TM gap above band 4 of a rectangular photonic crystal of round rods, with plane group pg

Light in the plane of an infinite crystal obeys −∇²E = (2πν)² εE, for the field perpendicular to the plane, where ν is 1 over the vacuum wavelength. The cell is spanned by perpendicular vectors of lengths 1 and 0.8. With centres in fractional coordinates, ε = 9 in discs of radius 0.1 centred at (0.35, 1/2) and (0.65, 0); ε = 9 in discs of radius 0.08 centred at (0.15, 0.15) and (0.85, 0.65); and ε = 2 elsewhere. Bound max ν₄(k) and min ν₅(k) over the Brillouin zone.

Bounds, including that on |k|, are rounded outwards (lower ones down, upper ones up). So are the percentages that bound gap/midgap, which come from the printed bounds on ν.

Wave vectors are listed in the reciprocal basis, so exp(2πi G·r) is periodic for integers G = (h, j), and |G|² = h² + 1.5625j². The discs fill f = 2×π×0.1²/0.8 ≈ 0.07854 and 2×π×0.08²/0.8 ≈ 0.05027 of the cell. So ε has mean 2.902 and Fourier coefficients 7 × Σ f F S, where F = 2J₁(x)/x at x = 2π|G| × radius, and S is the mean of exp(−2πi G·r) over the centres. These are the first few, with each entry calculated from unrounded values:

G | G² | x | F | S | coefficient
(1, 0) | 1 | 0.63, 0.50 | 0.951, 0.969 | −0.588, 0.588 | −0.107
(0, 1) | 1.5625 | 0.79, 0.63 | 0.925, 0.951 | 0, 0 | 0
(1, 1) | 2.5625 | 1.01, 0.80 | 0.879, 0.921 | 0.809i, −0.655 − 0.476i | −0.212 + 0.237i
(2, 0) | 4 | 1.26, 1.01 | 0.815, 0.879 | −0.309, −0.309 | −0.234
(2, 1) | 5.5625 | 1.48, 1.19 | 0.749, 0.834 | −0.951i, −0.769 − 0.559i | −0.226 − 0.556i
(0, 2) | 6.25 | 1.57, 1.26 | 0.722, 0.815 | 1, −0.309 − 0.951i | 0.308 − 0.273i
(1, 2) | 7.25 | 1.69, 1.35 | 0.682, 0.788 | −0.588, −0.182 − 0.559i | −0.271 − 0.155i

Write [g] for a function's matrix in the kept plane waves. Ritz's method, with [ε], gives upper bounds. By Cauchy–Schwarz, multiplication by a positive g is at least the operator that is [1/g]⁻¹ on those waves and 0 on the rest. Apply that to g = c − ε, with a constant c > 9. The omitted waves then decouple and see ε = c. So replacing [ε] by c − [1/g]⁻¹ gives lower bounds, so long as each omitted wave has |k + G|² ≥ cν².

Symmetry and time reversal leave 1/4 of the zone, a quadrilateral with corners Γ = (0, 0), X = (1/2, 0), Y = (0, 1/2) and S = (1/2, 1/2). There |k| ≤ 0.801, so c = (least omitted |G| − 0.801)²/0.93², rounded down, serves up to ν = 0.93. Where a coarse search puts the edges:

waves | next G² | c | ν₄ at X | ν₅ at Y | time
15 | 6.25 | 3.33 | ≤ 0.704, no lower bound | ≤ 0.786, no lower bound | 3 ms
47 | 18.0625 | 13.7 | [0.636, 0.678] | [0.748, 0.780] | 9 ms
133 | 55.0625 | 50.6 | [0.6693, 0.6729] | [0.7742, 0.7763] | 51 ms
353 | 140.5625 | 141 | [0.67185, 0.67258] | [0.77557, 0.77599] | 0.7 s

With 353 waves, the symmetry points and corners have:

k | vacuum ν² | ν₄ | ν₅
Γ | 0, 1 (×2), 25/16 (×2) | [0.640, 0.641] | [0.812, 0.813]
X | 1/4 (×2), 29/16 (×4) | [0.671, 0.673] | [0.845, 0.846]
Y | 0.39 (×2), 1.39 (×4) | [0.598, 0.600] | [0.775, 0.776]
S | 0.64 (×4), 2.64 (×4) | [0.485, 0.486] | [0.873, 0.874]

The quadratic form is convex in k. So on a triangle, the top Ritz value in the centre's four lowest states is greatest at a corner, and bounds ν₄ from above. Five triangles give ν₄ ≤ 0.7078:

corners | its ν there
Γ, Y, (1/4, 1/4) | 0.6959, 0.6429, 0.6506
Γ, X, (1/4, 1/4) | 0.6607, 0.7056, 0.6479
(1/4, 1/4), Y, S | 0.6399, 0.6478, 0.5090
(1/4, 1/4), X, (1/2, 1/4) | 0.6316, 0.7078, 0.6113
(1/4, 1/4), (1/2, 1/4), S | 0.6483, 0.6051, 0.4967

For ν₅, take the lower-bound form, replace it by its tangent in k at the centre, and add a large penalty, of rank four, on its own four lowest states there. The least eigenvalue is then at most ν₅², and concave in k, so it's least at a corner. Five triangles give ν₅ ≥ 0.7339:

corners | its ν there
Γ, (0, 1/4), (1/4, 1/4) | 0.7735, 0.7961, 0.7736
Γ, X, S | 0.7339, 0.8026, 0.7631
(0, 1/4), Y, (1/4, 1/4) | 0.7887, 0.7377, 0.7943
(1/4, 1/4), Y, (1/4, 1/2) | 0.7959, 0.7383, 0.8087
(1/4, 1/4), (1/4, 1/2), S | 0.7822, 0.8167, 0.8617

Now bisect the worst cell repeatedly, each half keeping its parent's bound if that is better.

triangles | max ν₄ ≤ | min ν₅ ≥ | gap/midgap ≥ | time
2 + 2 | 0.7240 | 0.7127 | not proved | 0.4 s
5 + 5 | 0.7078 | 0.7339 | 3.6% | 1.3 s
20 + 20 | 0.6740 | 0.7717 | 13.5% | 5.8 s
80 + 80 | 0.6726 | 0.7726 | 13.8% | 30 s

So 0.6726 < ν < 0.7726 has no TM mode. Conversely ν₄ ≥ 0.67185 at X and ν₅ ≤ 0.7731 at (0, 7/16), which encloses both edges and limits the ratio to 14.1%. Before rounding, the cutoff's uncertainty in those two levels makes up nearly all of the enclosures' combined width. Those two Ritz states hold 73% and 20% of their electric energy where ε = 9.

TE modes fill this gap: band 4 runs from below 0.535 at S to above 0.835 at X.

With 147 waves and other sizes:

radius | max ν₄ | min ν₅
0.085, 0.065 | [0.723, 0.730] | [0.794, 0.798]
0.095, 0.075 | [0.685, 0.691] | [0.779, 0.783]
0.105, 0.085 | [0.651, 0.657] | [0.760, 0.764]
0.115, 0.095 | [0.622, 0.628] | [0.737, 0.742]

Raising ε anywhere lowers every frequency, so 0.73 < ν < 0.737 stays free of TM modes even if each radius errs independently by up to 0.015.